5 repelling beads joined by 6 springs

Classical beads a to e move in three dimensions. Each of the springs ab, bc, bd, be, cd, ce has the energy r²/2, and each of the 10 pairs of beads adds 1/r, r being their distance. Springs can cross. Enclose the lowest energy E₀.

Bounds are rounded outwards (lower ones down, upper ones up), the best c down, and energies in other dimensions up. Gaps come from the printed bounds.

For any w > 0, 1/r ≥ m(w) − wr²/2 with m = (3/2)w^(1/3), and equality at w = 1/r³. Giving each pair a weight w leaves Σ m(w) plus a quadratic form in the positions, with the matrix Ω = L − L(w), where L is the springs' graph Laplacian and L(w) that of the weights. So Ω ⪰ 0 proves E₀ ≥ Σ m(w).

Equal weights. The degrees are 1, 4, 3, 2, 2, and det(λ − L) = λ(λ − 1)(λ − 2)(λ − 4)(λ − 5). Its lowest nonzero root, 1, must cover the eigenvalue 5w of L(w), so w = 0.2 and E₀ ≥ 8.77.

Paths. There are 6, 4 pairs at graph distances D = 1, 2. Try w = c/D³. By Cauchy–Schwarz a pair's r² is at most D times the sum of r² along a shortest path, so it loads each spring there by c/D², shared equally among such paths. The loads, divided by c, are
ab: 1 + 3/4 = 1.75
bd be: 1 + (3/2)/4 = 1.375
bc: 1 + 1/4 = 1.25
cd ce: 1 + (1/2)/4 = 1.125
Loads up to 1 keep Ω ⪰ 0, so c ≈ 0.5714. The unrounded c gives m ≈ 1.2447, 0.6224 and E₀ ≥ 9.95. Testing Ω directly allows c = 0.6666, for 10.48.

Free weights. E is convex in the Gram matrix of the beads, so its minimum in 4 dimensions is easy to find, and its unrounded distances give the best w, here rounded down.
pairs | D | r | w | m
ab | 1 | 1.240 | 0.524 | 1.20930
bc | 1 | 1.050 | 0.864 | 1.42866
bd be | 1 | 1.149 | 0.658 | 1.30467
cd ce | 1 | 1.022 | 0.937 | 1.46781
ac | 2 | 2.290 | 0.0833 | 0.65510
ad ae | 2 | 2.118 | 0.105 | 0.70765
de | 2 | 1.886 | 0.149 | 0.79522
Ω has the diagonal 0.183, 1.296, 0.179, 0.151, 0.151, and exact elimination finds only the positive pivots 0.183, 0.06, 0.02, 0.001. So E₀ ≥ 11.0485. Weights of 14 digits (<0.01 s) give 11.052334, and with the best of 150 descents in 3D,
11.052334 ≤ E₀ ≤ 11.052335.

Relative to the upper bound, the gap is 21% with equal weights, 10% with paths, 5.2% with the best c and under 0.0001% with free weights. The relaxed optimum spans 2 dimensions (numerically), with Σx² = 3.25, 1.78 along its principal axes. In a ground state the form ½ Σ Ω_ij x_i·x_j of the 14-digit weights can't exceed their gap, 1×10⁻⁶. Past its lowest 3, the eigenvalues of that Ω exceed 0.28, so the squared distances from a plane sum to at most 8×10⁻⁶. In 1D the best found is 12.612.